Slowest relaxation of a stirred mixture of 3 species

N particles react by
2A ⇌ A + B, k = 4 forward, 2 back
2A ⇌ 2C, k = 1 forward, 1 back
A + B ⇌ B + C, k = 1 forward, 1 back
A + B ⇌ 2C, k = 1 forward, 2 back
A + C ⇌ 2B, k = 4 forward, 1 back
B + C ⇌ 2C, k = 2 forward, 4 back
at rates k·nn′/N, or k·n(n − 1)/N for like reactants. Bound the master equation's least nonzero decay rate Δ, over all compositions, as N → ∞.

All bounds are rounded outwards (lower ones down, upper ones up). The percentage width comes from the printed bounds.

Write dp/dt = −Hp/N. Detailed balance holds at A:B:C = 1:2:1, so H is similar to a sum of positive terms hᵢⱼ, one for each pair of particles. Two particles: H = [[10,−2,0,−2], [−8,4,−1,−4], [0,−1,3,−8], [−2,−1,−2,14]] on AA,AB,BC,CC; H = [[4,−2], [−4,2]] on AC,BB. So a pair term has norm at most 15.926.

Upper bounds. The fractions obey a′ = −6a² − 4ac + b² + bc + 4c², b′ = 4a² − 3ab + 8ac − 2b² − 2bc + 6c², c′ = 2a² + 3ab − 4ac + b² + bc − 10c². Near an equilibrium, linear observables are eigenfunctions up to an error of order 1/√N, so each nonzero eigenvalue x of the linearized dynamics is at least Δ. Its matrix is minus the Jacobian. For example, by composition A:B:C,
1:2:1 has [[16,−5,−6], [−10,13,−16], [−6,−8,22]]/4, x(4x² − 51x + 158) = 0, so Δ ≤ (51 − √73)/8 ≤ 5.307.

Lower bounds. H² sums products of pair terms that coincide (≥ 0), share one particle (T) or are disjoint (R ≥ 0). If T + tR ≥ κH for n particles and some fixed t, averaging over the n-subsets of N particles gives T + tR(n − 3)/(N − 3) ≥ κH(N − 2)/(n − 2). For large N the left side is at most H², so Δ ≥ κ/(n − 2). For n = 3, κ is the least generalized eigenvalue away from the zero mode. On the class of connected states on which H acts:
AAA,AAB,AAC,ABB,ABC,ACC,BBB,BBC,BCC,CCC: H = [[30,−4,0,0,0,−2,0,0,0,0], [−24,18,0,−4,−1,−4,0,0,−2,0], [0,0,18,−2,−2,0,0,0,0,−6], [0,−8,−8,10,0,0,0,−2,−4,0], [0,−2,−8,0,11,−8,−6,0,−2,−12], [−6,−2,0,0,−2,22,0,−2,0,0], [0,0,0,0,−4,0,6,0,0,0], [0,0,0,−2,0,−8,0,8,−8,0], [0,−2,0,−2,−1,0,0,−4,20,−24], [0,0,−2,0,−1,0,0,0,−4,42]], T = [[648,−136,0,16,2,−48,0,4,8,0], [−816,272,40,−56,−20,−56,6,12,−18,60], [0,20,200,−44,−26,16,12,4,24,−216], [192,−112,−176,74,28,48,0,−22,−40,144], [24,−40,−104,28,106,−124,−66,24,−12,−396], [−144,−28,16,12,−31,268,12,−48,24,24], [0,8,32,0,−44,32,24,0,8,48], [48,24,16,−22,24,−192,0,52,−84,192], [48,−18,48,−20,−6,48,6,−42,270,−1080], [0,10,−72,12,−33,8,6,16,−180,1224]], κ = −3.907
That proves nothing.

Lower bounds on Δ as n grows. Knabe's version uses only the n-particle gap ε and the pair term's norm, and the other columns are κ/(n − 2):
n | largest matrix | gap ε of H ≥ | Knabe (ε − 15.926)/(n − 2) | t = 0 | t = 1 | t = 100 | seconds
3 | 10 | 3.375 | none | fails (≈ −3.9) | fails (≈ −3.9) | fails (≈ −3.9) | 0.01
4 | 15 | 8.603 | none | fails (≈ −1.7) | 0.542 | 5.222 | 0.02
5 | 21 | 15.7 | none | fails (≈ −0.013) | 2.78 | 5.279 | 0.03
7 | 36 | 29.43 | 2.7008 | 1.53 | 4.50 | 5.294 | 0.03
10 | 66 | 45.54 | 3.70 | 2.44 | 4.78 | 5.2997 | 0.04
15 | 136 | 72.17 | 4.32 | 3.02 | 4.97 | 5.3028 | 0.09
25 | 351 | 125.3 | 4.75 | 3.42 | 5.11 | 5.3047 | 0.6

So 5.3047 ≤ Δ ≤ 5.307, a width of 0.043% of the upper bound. A worst state (uncertified) at n = 25, t = 100 has mean composition 27:49:24%, against 25:50:25% for the best equilibrium above.